Bounds from closed walks for the Hubbard model on a two-dimensional net with hexagons, 10-rings and six sites per cell at n = 1

Spin-½ electrons move on an infinite two-dimensional lattice with sites A, B, C, D, E and F in each cell. Each cell's bonds, with the far end's cell offset in brackets, are of four types:
  α: A–E, B–F, with t = 1
  β: B–C, D–E, C–B(1,0), E–D(1,0), with t = 1
  γ: F–A(1,1), with t = 1
  δ: B–E, with t = 2
Coordination numbers are 2 for A, C, D and F, and 4 for B and E.

  H = −Σ_bonds t T_ij + Σ_sites U d_i,

with T_ij = Σ_σ (c†_iσ c_jσ + h.c.), n_i = n_i↑ + n_i↓ and d_i = n_i↑ n_i↓. Here U = 3. There is n = 1 electron per site, and e is the ground-state energy per site. What do closed walks prove about e and ⟨d⟩?

Bounds are rounded outwards (lower ones down, upper ones up). Gaps come from the printed bounds, as does the percentage after “at least”, which is rounded down.

The Langer–Mattis bound. The lattice is bipartite, with A, B and D on one side and C, E and F on the other, so averaging over particle–hole conjugation makes every ⟨n_iσ⟩ = ½. Then b_iσ = (2n_i,−σ − 1)c_iσ has {b, b†} = 1 and ⟨{c, b†}⟩ = 0, so c and b obey Pauli's principle as two orbitals would. Since d = (c†b + b†c)/4 + n_σ/2, H is quadratic in them apart from U/4 per site, and a level ε of the hopping matrix gives the block [[ε, 0.375], [0.375, 0]] for each spin. Filling the negative levels gives
  e ≥ 0.75 − avg √(ε² + 0.5625),
where avg is the mean over that matrix's spectrum. The Fermi sea in a staggered magnetic field ±Δ has ⟨d_i⟩ = ¼ − m_i², m_i being its staggered shift of ⟨n_i↑⟩. With |U|m² ≥ 2Δm − Δ²/|U|,
  e ≤ 0.75 + Δ²/3 − avg √(ε² + Δ²).

At wave vector k the levels solve ε⁶ − (11 + 4 cos k₁)ε⁴ + (19 + 16 cos k₁ + 2 cos 2k₁ − 4 cos(k₁ + k₂))ε² − 6 − 8 cos k₁ − 2 cos 2k₁ = 0. Let w count the walks of j steps to each site, weighted by the product of their t. Then Σw², averaged over the start, is M_2j = avg ε^2j.
  From A (and likewise F), by j:
    1: 1 on F(−1,−1), E. Σw² = 2.
    2: 2 on A, B; 1 on B(−1,−1), D, D(1,0). Σw² = 11.
    3: 8 on E; 3 on F(−1,−1); 2 on E(−1,−1), C(−1,0), C, F; 1 on C(−2,−1), C(−1,−1), E(−1,0), E(1,0). Σw² = 93.
    4: 22 on B; 11 on A; 9 on B(−1,−1), D, D(1,0); 4 on B(−1,0), B(1,0); 2 on A(−1,−1), D(−1,−1), D(0,−1), A(1,1); 1 on B(−2,−1), A(−1,0), D(−1,0), B(0,−1), A(1,0), D(2,0). Σw² = 902.
    5: 73 on E; 26 on C(−1,0), C; 24 on E(−1,−1), F; 20 on F(−1,−1); 19 on E(−1,0), E(1,0); 10 on C(−2,−1), C(−1,−1); 4 on 6 sites; 2 on 4 sites; 1 on 4 sites. Σw² = 9271.
  From B (and likewise E), by j:
    1: 2 on E; 1 on C(−1,0), C, F. Σw² = 7.
    2: 7 on B; 2 on A, D, D(1,0); 1 on B(−1,0), B(1,0), A(1,1). Σw² = 64.
    3: 20 on E; 8 on C(−1,0), C, F; 4 on E(−1,0), E(1,0); 2 on F(−1,−1); 1 on C(−2,0), F(−1,0), C(1,0), F(1,0), E(1,1). Σw² = 633.
    4: 64 on B; 24 on D, D(1,0); 22 on A; 18 on B(−1,0), B(1,0); 9 on A(1,1); 4 on A(−1,0), D(−1,0), A(1,0), D(2,0); 2 on B(−1,−1), B(1,1); 1 on B(−2,0), A(0,1), D(1,1), B(2,0), A(2,1), D(2,1). Σw² = 6539.
    5: 198 on E; 82 on C(−1,0), C; 73 on F; 68 on E(−1,0), E(1,0); 24 on F(−1,−1); 19 on 4 sites; 15 on E(1,1); 6 on E(−2,0), E(2,0); 4 on 3 sites; 2 on 7 sites; 1 on 4 sites. Σw² = 69626.
  From C (and likewise D), by j:
    1: 1 on B, B(1,0). Σw² = 2.
    2: 2 on C, E, E(1,0); 1 on C(−1,0), F, C(1,0), F(1,0). Σw² = 16.
    3: 8 on B, B(1,0); 4 on D(1,0); 2 on A, D, A(1,0), D(2,0); 1 on B(−1,0), A(1,1), B(2,0), A(2,1). Σw² = 164.
    4: 24 on E, E(1,0); 16 on C; 9 on C(−1,0), F, C(1,0), F(1,0); 4 on E(−1,0), E(2,0); 2 on F(−1,−1), F(0,−1); 1 on C(−2,0), F(−1,0), E(1,1), C(2,0), F(2,0), E(2,1). Σw² = 1778.
    5: 82 on B, B(1,0); 48 on D(1,0); 28 on D, D(2,0); 26 on A, A(1,0); 19 on B(−1,0), B(2,0); 10 on A(1,1), A(2,1); 4 on 4 sites; 2 on 5 sites; 1 on 6 sites. Σw² = 19684.
Carried on to j = 6, this gives M_2 = (2 × 2 + 2 × 7 + 2 × 2)/6 = 11/3, M_4 = (2 × 11 + 2 × 64 + 2 × 16)/6 = 91/3, M_6 = (2 × 93 + 2 × 633 + 2 × 164)/6 = 890/3, M_8 = (2 × 902 + 2 × 6539 + 2 × 1778)/6 = 3073, M_10 = 98581/3 and M_12 = 1077502/3.

In x = ε², the square root has negative even derivatives and positive odd ones. So Gauss's quadrature overestimates its mean, and Radau's, with an extra node at x = 0, underestimates it.
  One Gauss node, at M_2: e ≥ 0.75 − √(11/3 + 0.5625) ≥ −1.3065.
  One Radau node, at M_4/M_2 = 91/11 with weight M_2²/M_4 = 121/273, and Δ = 1.1: 0.75 + 121/300 − (152/273) × 1.1 − (121/273)√(91/11 + 1.21) gives e ≤ −0.8239.
More nodes are zeros of the orthogonal polynomials P_(j+1) = εP_j − a_j P_(j−1), with a_j = 11/3, 152/33, 4527/1672, 585167/229368, ≈4.1539, ≈2.7094. Numbers marked ≈ are rounded from exact fractions, which the later steps use. An equation with ≈ has rounded coefficients, and the nodes solve the exact one. Each sum is of weight × square root, and its bound is certified from unrounded values.
  Gauss, to M_6: 152x² − 1669x + 1509 = 0 at 0.99414 and 9.98612; 0.70279 × 1.24765 + 0.29721 × 3.24786 ≈ 1.84213, so e ≥ −1.0922.
  Radau, to M_8, Δ = 0.94: 1509x² − 20419x + 46829 = 0 at 2.92620 and 10.60528; 0.37866 × 0.94000 + 0.38062 × 1.95187 + 0.24072 × 3.38953 ≈ 1.91479, so e ≤ −0.8702.
  Gauss, to M_10: x³ − 17.685x² + 76.644x − 41.239 ≈ 0 at 0.625004, 5.925830 and 11.134581; 0.606004 × 1.089727 + 0.211005 × 2.547220 + 0.182991 × 3.420100 ≈ 1.823703, so e ≥ −1.0738.
  Radau, to M_12, Δ = 0.89: x³ − 20.395x² + 113.31x − 125.32 ≈ 0 at 1.46422, 7.46433 and 11.46624; 0.25406 × 0.89000 + 0.41266 × 1.50211 + 0.18968 × 2.87340 + 0.14360 × 3.50119 ≈ 1.89377, so e ≤ −0.8797.
Walks of 16 steps give −1.0687 ≤ e ≤ −0.8810, and of 24 steps give −1.0671 ≤ e ≤ −0.8817, and of 32 steps give −1.0669 ≤ e ≤ −0.8817, in <0.1 s. By Radau's rule the lower formula is at most −1.0668.

Anderson's bound instead spreads one cell of H − μN over equivalent terms of an operator h on the sites C00 B10 C10 E10 F10 A21, numbered from 1, and takes its lowest level over all particle numbers. Sites are named by position, so B10 is site B of cell (1,0). The best weights, at μ = 1.5, round to
  h = −2 T_25 − 4(T_12 + T_23)/2 − T_56 − 2 T_24 + 5 d_5 + d_6 + 7.16 d_2 − 1.16 d_4 + 6(d_1 + d_3)/2 − 2.5 n_5 − 0.5 n_6 − 3.58 n_2 + 0.58 n_4 − 3(n_1 + n_3)/2.
With 0, 1, 2, … electrons the lowest levels are about 0.00, −6.67, −11.50, −13.54, −14.67, −15.630, −15.640, −15.630, −14.67, −13.54, −11.50, −6.67, 0.00. The proved minimum gives e ≥ [−15.6401 + 1.5 × 6]/6 ≥ −1.1067.
Below, U varies, and the best bounds' gap is relative to |upper bound|.
U | Langer–Mattis | cluster | upper bound | gap
0.75 | −1.4036 | −1.4739 | −1.3690 | 2.5%
1.5 | −1.2703 | −1.3362 | −1.1881 | 6.9%
3 | −1.0669 | −1.1067 | −0.8817 | 21%
6 | −0.7997 | −0.7771 | −0.5465 | 42%
12 | −0.5164 | −0.4403 | −0.2962 | 49%
The cluster is better at U = 6 and 12. At large U the two formulas tend to −(22/3)/|U| and −(11/3)/|U|.

At U = 3, a matrix-product state of bond dimension 120 on independent strips improves the upper bound to −0.9233, so at least 22% of the gap between the two 32-step bounds lies on the upper side. Thus −1.0669 ≤ e ≤ −0.9233. The lower bound comes from walks of 32 steps, by a separate certificate that is not shown. Since e is concave in U with slope ⟨d⟩, the chord to U = 12 gives ⟨d⟩ ≥ (−0.4403 + 0.9233)/9 ≥ 0.053, and that to U = 0.75 gives ⟨d⟩ ≤ (−0.9233 + 1.4036)/2.25 ≤ 0.214. Uncertified, the lower formula's slope is 0.115, and the best trial state has 0.135.